Staging in an intercalation compound, with V₄, V₅, V₆, V₇ and μ

Each gallery of an infinite layered host is empty or full, n = 0 or 1, and full galleries must be at least 4 apart. The energy is the sum over i of w = V₄nᵢ₋₄nᵢ + V₅nᵢ₋₅nᵢ + V₆nᵢ₋₆nᵢ + V₇nᵢ₋₇nᵢ − μnᵢ. Bound the least energy per gallery, E₀, over all sequences, for (V₄, V₅, V₆, V₇, μ) = (3, 3, 1, 1, 1), (2, 1, −2, 1, 9) and (−2, 1, −2, −1, 4).

A sequence is a walk v → v′ on 14 states, the last seven symbols, and w(x) is the cost of appending x, with × if that is forbidden. For any function u, u(v′) − u(v) telescopes, so E₀ ≥ min [w + u(v′) − u(v)] over all steps. Any cycle's mean cost is an upper bound, and the best u reaches the minimum mean cycle.

For (3, 3, 1, 1, 1), no step is cheaper than appending 1 to 0000000, so E₀ ≥ −1.

v | w(0) | w(1)
0000000 | 0 | −1
0000001 | 0 | ×
0000010 | 0 | ×
0000100 | 0 | ×
0001000 | 0 | 2
0010000 | 0 | 2
0010001 | 0 | ×
0100000 | 0 | 0
0100001 | 0 | ×
0100010 | 0 | ×
1000000 | 0 | 0
1000001 | 0 | ×
1000010 | 0 | ×
1000100 | 0 | ×

Write the state as abdegmq. A linear program finds the best polynomial u of each degree.
Karp's algorithm finds the cycle (00000001), which gives E₀ ≤ −1/8. Gaps are relative to the full range of the energy per gallery, from the minimum to the maximum mean cycle, 5/8.
Degree 1, 7 coefficients: u = (e + 2g + 3m + 4q)/5 gives E₀ ≥ −1/5, a gap of 12%.
Degree 2, 13 coefficients: u = (a + 2b + 3d + 4e + 5g + 6m + 7q − 21ag − 22am − 7aq − 22bm − 23bq − 23dq)/8 gives E₀ ≥ −1/8. Then no excess Δ = w + u(v′) − u(v) + 1/8 is negative:

v | u | Δ(0) | Δ(1)
0000000 | 0 | 1/8 | 0
0000001 | 7/8 | 0 | ×
0000010 | 3/4 | 0 | ×
0000100 | 5/8 | 0 | ×
0001000 | 1/2 | 0 | 0
0010000 | 3/8 | 0 | 0
0010001 | −13/8 | 0 | ×
0100000 | 1/4 | 0 | 0
0100001 | −7/4 | 0 | ×
0100010 | −7/4 | 0 | ×
1000000 | 1/8 | 0 | 7/8
1000001 | 1/8 | 3/4 | ×
1000010 | −15/8 | 21/8 | ×
1000100 | −15/8 | 5/2 | ×

Δ vanishes along 0000001 → 0000010 → 0000100 → 0001000 → 0010000 → 0100000 → 1000000 → 0000000 → 0000001, which repeats (00000001), which is stage 8, so E₀ = −μ/8 = −1/8. No other cycle ties. A cheapest fault, …(00000001) 000000001 (00000001)…, pays 1/8 on 0000000 → 0000000. Now vary μ alone. As E₀ is concave, certificates at the crossings and limits (not shown) prove the whole table.

a ground state | E₀ | range
(0) | 0 | μ ≤ 0
(00000001) | −μ/8 | 0 ≤ μ ≤ 4
(000001) | (1 − μ)/6 | 4 ≤ μ ≤ 7
(0001) | (3 − μ)/4 | μ ≥ 7

For (2, 1, −2, 1, 9), no step is cheaper than appending 1 to 0100000, so E₀ ≥ −2 − 9 = −11.

v | w(0) | w(1)
0000000 | 0 | −9
0000001 | 0 | ×
0000010 | 0 | ×
0000100 | 0 | ×
0001000 | 0 | −7
0010000 | 0 | −8
0010001 | 0 | ×
0100000 | 0 | −11
0100001 | 0 | ×
0100010 | 0 | ×
1000000 | 0 | −8
1000001 | 0 | ×
1000010 | 0 | ×
1000100 | 0 | ×

Karp's algorithm finds the cycle (000001), which gives E₀ ≤ −11/6. Gaps are relative to the full range, 11/6.
Degree 1, 7 coefficients: u = (11e + 22g + 33m + 44q)/5 gives E₀ ≥ −11/5, a gap of 20%.
Degree 2, 13 coefficients: u = (11d + 22e + 33g + 44m + 43q + 12aq + 5bq)/6 gives E₀ ≥ −11/6. Then no excess Δ = w + u(v′) − u(v) + 11/6 is negative:

v | u | Δ(0) | Δ(1)
0000000 | 0 | 11/6 | 0
0000001 | 43/6 | 2 | ×
0000010 | 22/3 | 0 | ×
0000100 | 11/2 | 0 | ×
0001000 | 11/3 | 0 | 1/6
0010000 | 11/6 | 0 | 0
0010001 | 9 | 1/6 | ×
0100000 | 0 | 11/6 | 0
0100001 | 8 | 7/6 | ×
0100010 | 22/3 | 0 | ×
1000000 | 0 | 11/6 | 1
1000001 | 55/6 | 0 | ×
1000010 | 22/3 | 0 | ×
1000100 | 11/2 | 0 | ×

Δ vanishes along 1000001 → 0000010 → 0000100 → 0001000 → 0010000 → 0100000 → 1000001, which repeats (000001), which is stage 6, so E₀ = (V₆ − μ)/6 = −11/6. No other cycle ties. A cheapest fault, …(000001) 0001000001 (000001)…, pays 1/6 on 0001000 → 0010001 and 1/6 on 0010001 → 0100010, or 1/3 in all. Now vary μ alone.

a ground state | E₀ | range
(0) | 0 | μ ≤ −2
(000001) | (−2 − μ)/6 | −2 ≤ μ ≤ 10
(0001) | (2 − μ)/4 | μ ≥ 10

For (−2, 1, −2, −1, 4), no step is cheaper than appending 1 to 0001000, so E₀ ≥ −2 − 4 = −6.

v | w(0) | w(1)
0000000 | 0 | −4
0000001 | 0 | ×
0000010 | 0 | ×
0000100 | 0 | ×
0001000 | 0 | −6
0010000 | 0 | −3
0010001 | 0 | ×
0100000 | 0 | −6
0100001 | 0 | ×
0100010 | 0 | ×
1000000 | 0 | −5
1000001 | 0 | ×
1000010 | 0 | ×
1000100 | 0 | ×

Degree 1, 7 coefficients: u = (3g + 6m + 9q)/2 gives E₀ ≥ −3/2. Then no excess Δ = w + u(v′) − u(v) + 3/2 is negative:

v | u | Δ(0) | Δ(1)
0000000 | 0 | 3/2 | 2
0000001 | 9/2 | 0 | ×
0000010 | 3 | 0 | ×
0000100 | 3/2 | 0 | ×
0001000 | 0 | 3/2 | 0
0010000 | 0 | 3/2 | 3
0010001 | 9/2 | 0 | ×
0100000 | 0 | 3/2 | 0
0100001 | 9/2 | 0 | ×
0100010 | 3 | 0 | ×
1000000 | 0 | 3/2 | 1
1000001 | 9/2 | 0 | ×
1000010 | 3 | 0 | ×
1000100 | 3/2 | 0 | ×

Δ vanishes along 0010001 → 0100010 → 1000100 → 0001000 → 0010001, which repeats (0001), which is stage 4, so E₀ = (V₄ − μ)/4 = −3/2. No other cycle ties. A cheapest fault, …(0001) 0000010001 (0001)…, pays 3/2 on 0001000 → 0010000 and 3/2 on 0010000 → 0100000, or 3 in all. Now vary μ alone.

a ground state | E₀ | range
(0) | 0 | μ ≤ −2
(0001) | (−2 − μ)/4 | μ ≥ −2